A relativistic kinetic energy with a linear-plus-cubic potential in three dimensions

(a) A particle in three dimensions has H = √(p² + M²) + V with M = 0 and V = r³ + 2r (ħ = c = 1). Enclose its lowest energy E₀ with angular momentum ℓ = 2.
(b) As in (a), with M = 1.
(c) As in (a), with M = 2.

Bounds are rounded outwards (lower ones down, upper ones up), and Kato's constant is rounded down. Gaps and percentages come from the rounded numbers as printed.

(a) Writing ψ = r²Yf(r), with Y a spherical harmonic, makes f a radial function in 7 dimensions, on which |p| acts as it does there. As e^(−t|p|) preserves positivity, Barta's |p| ≥ (|p|φ)/φ holds for φ > 0. On the Poisson kernel b(b² + r²)^(−4), and on its integral over b, |p| acts as −∂/∂b.

Kato's inequality has the constant 8/π > 5/2 here, so |p| ≥ (5/2)/r. With U = V + (5/2)/r,
  r(U − 26/5) = r⁴ + 2r² − 26r/5 + 5/2 = (r − 4/5)²(r² + 8r/5 + 125/32) + 11r²/800 + 13r/500 ≥ 0
so E₀ ≥ 26/5 = 5.2.

φ = (25/36 + r²)^(−3) gives |p| ≥ 5/(25/36 + r²). With U = V + 5/(25/36 + r²),
  (36r² + 25)(U − 233/40) = 36r⁵ + 97r³ − 2097r²/10 + 50r + 275/8 = (r − 5/6)²(36r³ + 60r² + 172r + 33/10) + 32(r − 1)² + r/18 + 1/12 ≥ 0
so E₀ ≥ 233/40 > 5.82.

φ = (1 + r²)^(−4) gives |p| ≥ (7 − r²)/(1 + r²). With U = V + (7 − r²)/(1 + r²),
  (r² + 1)(U − 148/25) = r⁵ + 3r³ − 173r²/25 + 2r + 27/25 = (r − 9/10)²(r³ + 9r²/5 + 543r/100 + 4/3) + 47r²/750 + 17r/10000 ≥ 0
so E₀ ≥ 148/25 = 5.92.

Upper bound. The state f = e^(−a²r²/2) has ⟨H⟩ = 16a/(5√π) + 64/(5√π·a³) + 32/(5√π·a). That is least near a = 2.15, and a = 2 gives E₀ ≤ 32/(5√π) + 8/(5√π) + 16/(5√π) = 56/(5√π) < 6.32.

So 5.92 ≤ E₀ ≤ 6.32, a gap of 6.4% of the height above M + min V (6.28). Numerically (uncertified) E₀ ≈ 6.282. On the same scale the lower bounds 5.20, 5.82 and 5.92 miss it by 17%, 7.4% and 5.8%, and the upper by 0.61%.

(b) By Cauchy–Schwarz, √(p² + M²) ≥ k|p| + M√(1 − k²) for 0 ≤ k ≤ 1.

Kato's inequality has the constant 8/π > 5/2 here, so |p| ≥ (5/2)/r. With k = 24/25 and U = V + (24/25)((5/2)/r),
  r(U − 51/10) = r⁴ + 2r² − 51r/10 + 12/5 = (r² − 5/8)² + (13/4)(r − 51/65)² + 179/20800 ≥ 0
so E₀ ≥ 51/10 + 7/25 = 269/50 = 5.38.

φ = (9/16 + r²)^(−3) gives |p| ≥ (9/2)/(9/16 + r²). With k = 24/25 and U = V + (24/25)((9/2)/(9/16 + r²)),
  (16r² + 9)(U − 113/20) = 16r⁵ + 41r³ − 452r²/5 + 18r + 1827/100 = (r − 7/8)²(16r³ + 28r² + 311r/4 + 4176/175) + 507r²/1400 + 1489r/6400 ≥ 0
so E₀ ≥ 113/20 + 7/25 = 593/100 = 5.93.

φ = (81/64 + r²)^(−4) gives |p| ≥ (63/8 − 8r²/9)/(81/64 + r²). With k = 24/25 and U = V + (24/25)((63/8 − 8r²/9)/(81/64 + r²)),
  (64r² + 81)(U − 144/25) = 64r⁵ + 209r³ − 31744r²/75 + 162r + 432/25 = (r − 4/5)²(64r³ + 2353r²/24 + 2565r/8 + 27) + 523r⁴/120 + 2569r³/600 ≥ 0
so E₀ ≥ 144/25 + 7/25 = 151/25 = 6.04.

Upper bound. The state f = e^(−a²r²/2) has ⟨H⟩ ≤ √(7a²/2 + 1) + 64/(5√π·a³) + 32/(5√π·a), by concavity of the root. That is least near a = 2.14, and a = 2 gives E₀ ≤ √15 + 8/(5√π) + 16/(5√π) = 24/(5√π) + √15 < 6.59.

So 6.04 ≤ E₀ ≤ 6.59, a gap of 10% of the height above M + min V (5.42). Numerically (uncertified) E₀ ≈ 6.419. On the same scale the lower bounds 5.38, 5.93 and 6.04 miss it by 19%, 9.0% and 7.0%, and the upper by 3.2%.

(c) Kato's inequality has the constant 8/π > 5/2 here, so |p| ≥ (5/2)/r. With k = 4/5 and U = V + (4/5)((5/2)/r),
  r(U − 41/9) = r⁴ + 2r² − 41r/9 + 2 = (r² − 1/2)² + 3(r − 41/54)² + 5/243 ≥ 0
so E₀ ≥ 41/9 + 6/5 = 259/45 > 5.75.

φ = (25/36 + r²)^(−3) gives |p| ≥ 5/(25/36 + r²). With k = 12/13 and U = V + (12/13)(5/(25/36 + r²)),
  (36r² + 25)(U − 111/20) = 36r⁵ + 97r³ − 999r²/5 + 50r + 1425/52 = (r − 5/6)²(36r³ + 60r² + 172r + 146/5) + 16(r − 2/3)² + 5r/9 + 7/468 ≥ 0
so E₀ ≥ 111/20 + 10/13 = 1643/260 > 6.31.

φ = (81/64 + r²)^(−4) gives |p| ≥ (63/8 − 8r²/9)/(81/64 + r²). With k = 12/13 and U = V + (12/13)((63/8 − 8r²/9)/(81/64 + r²)),
  (64r² + 81)(U − 45/8) = 64r⁵ + 209r³ − 16088r²/39 + 162r + 999/104 = r(r − 3/4)²(64r² + 96r + 317) + (701/78)(r − 1)² + 1037r/624 + 193/312 ≥ 0
so E₀ ≥ 45/8 + 10/13 = 665/104 > 6.39.

Upper bound. The state f = e^(−a²r²/2) has ⟨H⟩ ≤ √(7a²/2 + 4) + 64/(5√π·a³) + 32/(5√π·a), by concavity of the root. That is least near a = 2.20, and a = 7/3 gives E₀ ≤ √830/6 + 1728/(1715√π) + 96/(35√π) < 6.92.

So 6.39 ≤ E₀ ≤ 6.92, a gap of 11% of the height above M + min V (4.79). Numerically (uncertified) E₀ ≈ 6.790. On the same scale the lower bounds 5.75, 6.31 and 6.39 miss it by 22%, 10% and 8.4%, and the upper by 2.7%.